Pairing of 9 active spin-½ atoms in shells of an isotropic three-dimensional trap: quasi-spin bounds

The model keeps five levels at ε = 0, 1, 2, 3, 4 (in model units), with room for 1, 3, 6, 10, 15 time-reversed pairs. Of the 9 spin-½ atoms, one in level 3 stays unpaired (seniority 1), and its fixed energy 2 is left out. With p_j pairs in level j, and S₊ = Σ S_j₊ creating a pair in any state,
H = 2 p₂ + 4 p₃ + 6 p₄ + 8 p₅ − G S₊S₋, G = 0.06.
Bound the lowest energy E in this sector.

Bounds are rounded outwards (lower ones down, upper ones up), and the terms that go into them to the safe side. Gaps come from the printed numbers, unless stated otherwise.

Blocking leaves Ω = 1, 3, 5, 10, 15 places for 4 pairs. The levels are quasi-spins 1/2, 3/2, 5/2, 5, 15/2, with S_j₊S_j₋ = p_j(Ω_j − p_j + 1). The Fermi sea p = (1, 3, 0, 0, 0) gives E ≤ 6 − 0.06·(1·1 + 3·1) = 5.76. The total quasi-spin is ≤ 17, so its Casimir gives S₊S₋ ≤ 4·31 = 124 and E ≥ 6 − 0.06·124 = −1.44. The state φ that attains 124 fills each level to 2/17, and has energy (2/17)·206 − 7.44 ≤ 16.7953.

Two-level pieces. Write H as a sum of four pieces, each with one step of the spectrum and a share of G, so that E is at least the sum of their minima. With q pairs above level k, a piece is tridiagonal in q, for two quasi-spins that Perron–Frobenius makes maximal.
k | piece | quasi-spins | q | lowest ≥
1 | 2 q − 0.00006 S₊S₋ | 1/2, 33/2 | 3 to 4 | 5.99435
2 | 2 q − 0.04188 S₊S₋ | 2, 15 | 0 to 4 | −0.51677
3 | 2 q − 0.018 S₊S₋ | 9/2, 25/2 | 0 to 4 | −0.55160
4 | 2 q − 0.00006 S₊S₋ | 19/2, 15/2 | 0 to 4 | −0.00385
Piece 1 has diagonal (5.99436, 7.9928) and off-diagonal −0.00006·(√120). Shifted by −5.99435, its pivots are 1.00×10⁻⁵, 2.0 > 0.
Piece 2 has diagonal (−0.16752, 0.49232, 1.31968, 2.31456, 3.47696) and off-diagonal −0.04188·(√120, √348, √504, √432). Shifted by 0.51677, its pivots are 0.349, 0.406, 0.335, 0.191, 0.017 > 0.
Piece 3 has diagonal (−0.432, 1.172, 2.848, 4.596, 6.416) and off-diagonal −0.018·(√600, √1008, √1104, √792). Shifted by 0.55160, its pivots are 0.120, 0.0982, 0.0732, 0.261, 6.0 > 0.
Summing all four, E ≥ 4.9221.

Cauchy–Schwarz. With weights w = 0.186, 0.337, 0.165, 0.157, 0.155 of sum 1, S₊S₋ ≤ Σ S_j₊S_j₋/w_j, so H ≥ Σ f_j(p_j) with convex f_j:
f₁ = −(0.06/0.186) p(2 − p), increments −0.3226
f₂ = 2 p − (0.06/0.337) p(4 − p), increments 1.4659, 1.8220, 2.1780
f₃ = 4 p − (0.06/0.165) p(6 − p), increments 2.1818, 2.9091, 3.6364, 4.3636, 5.0909
f₄ = 6 p − (0.06/0.157) p(11 − p), increments 2.1783, 2.9427, 3.7070, 4.4713, …, 9.0573
f₅ = 8 p − (0.06/0.155) p(16 − p), increments 2.1935, 2.9677, 3.7419, 4.5161, …, 13.0323
The 4 smallest increments end at 2.1780 (next: 2.1783) and give p = (1, 3, 0, 0, 0), so E ≥ −0.32259 + 5.46587 + 0 + 0 + 0 ≥ 5.1432.

Barta. No off-diagonal element of H is positive, so E is at least the least local energy Hψ/ψ of any ψ > 0. With the amplitude Π x_j^p_j on each placement of the 4 pairs, Hψ/ψ = Σ 2ε_j p_j − G[4 + (Σ p_j/x_j)(Σ (Ω_j − p_j) x_j)]. For x = 1, 0.777, 0.1104, 0.06404, 0.04541, the five lowest of the 54 fillings p and the highest are
(1, 0, 3, 0, 0): 12 − 0.06·(4 + 28.17392·3.87335) ≥ 5.2123
(0, 0, 0, 0, 4): 32 − 0.06·(4 + 88.08633·5.02291) ≥ 5.2130
(1, 3, 0, 0, 0): 6 − 0.06·(4 + 4.86101·1.87355) ≥ 5.2135
(0, 0, 0, 4, 0): 24 − 0.06·(4 + 62.46097·4.94839) ≥ 5.2151
(0, 0, 0, 1, 3): 30 − 0.06·(4 + 81.67999·5.00428) ≥ 5.2350
(0, 2, 0, 0, 2): 20 − 0.06·(4 + 46.61717·3.55973) ≥ 9.8033
So E ≥ 5.2123.

Pair vibrations (RPA). Close the lowest two levels, with four pairs and energy 6. Let b = S_j₋/√Ω_j above and S_j₊/√Ω_j below. Then b†b is at most the number of excitations and [b, b†] ≤ 1, so Bogoliubov's sum of squares for true bosons, if stable, still bounds H from below. The modes solve
1/z + 3/(z − 2) + 5/(4 − z) + 10/(6 − z) + 15/(8 − z) = 1/0.06.
At z = 2.38962 the left side is at most 0.41848 + 7.69982 + 3.10486 + 2.76980 + 2.67362 < 1/0.06, so this chemical potential is stable, and the roots below that are ≤ 0.0748 and 2.38962. Their shifts from the closed levels give the zero-point energy, so E ≥ 6 − (0.0748 − 0) − (2.38962 − 2) ≥ 5.5355.

The projected BCS state (S₁₊ + 0.5 S₂₊ + 0.029 S₃₊ + 0.015 S₄₊ + 0.01 S₅₊)⁴|blocked⟩/4! has a squared norm of about 0.0173, the t⁴ coefficient of (1 + t) (1 + 0.25 t)³ (1 + 0.000841 t)⁵ (1 + 0.000225 t)¹⁰ (1 + 0.0001 t)¹⁵. It has ⟨p⟩ ≈ 0.992, 2.91, 0.0511, 0.0274, 0.0183 and, from unrounded values, Σ 2ε_j⟨p_j⟩ ≤ 6.336629 and ⟨S₊S₋⟩ ≥ 12.618963, so E ≤ 6.336629 − 0.06·12.618963 ≤ 5.57950. Barta's least and greatest local energies Hψ/ψ for a converged ψ > 0 (54 components, 20 ms) give 5.57415 ≤ E ≤ 5.57416, with ⟨p⟩ ≈ 0.992, 2.90, 0.0570, 0.0285, 0.0191. That upper bound is a gain of 0.18584 on the sea, of which this projected state misses 2.9%.

The column G = 0.06 gives the gap from each lower bound above to 5.57416, as a share of that gain. The other two use their own gains, and retuned, unrounded bounds.
method | G = 0.015 | G = 0.06 | G = 0.24 | time
Casimir | 25867% | 3774% | 118% | <1 ms
two-level pieces | 160% | 351% | 15% | 0.1 s
Cauchy–Schwarz | 856% | 232% | 26% | 60 ms
Barta | 269% | 195% | 3.2% | 60 ms
bosons | 1.1% | 21% | 26% | 80 ms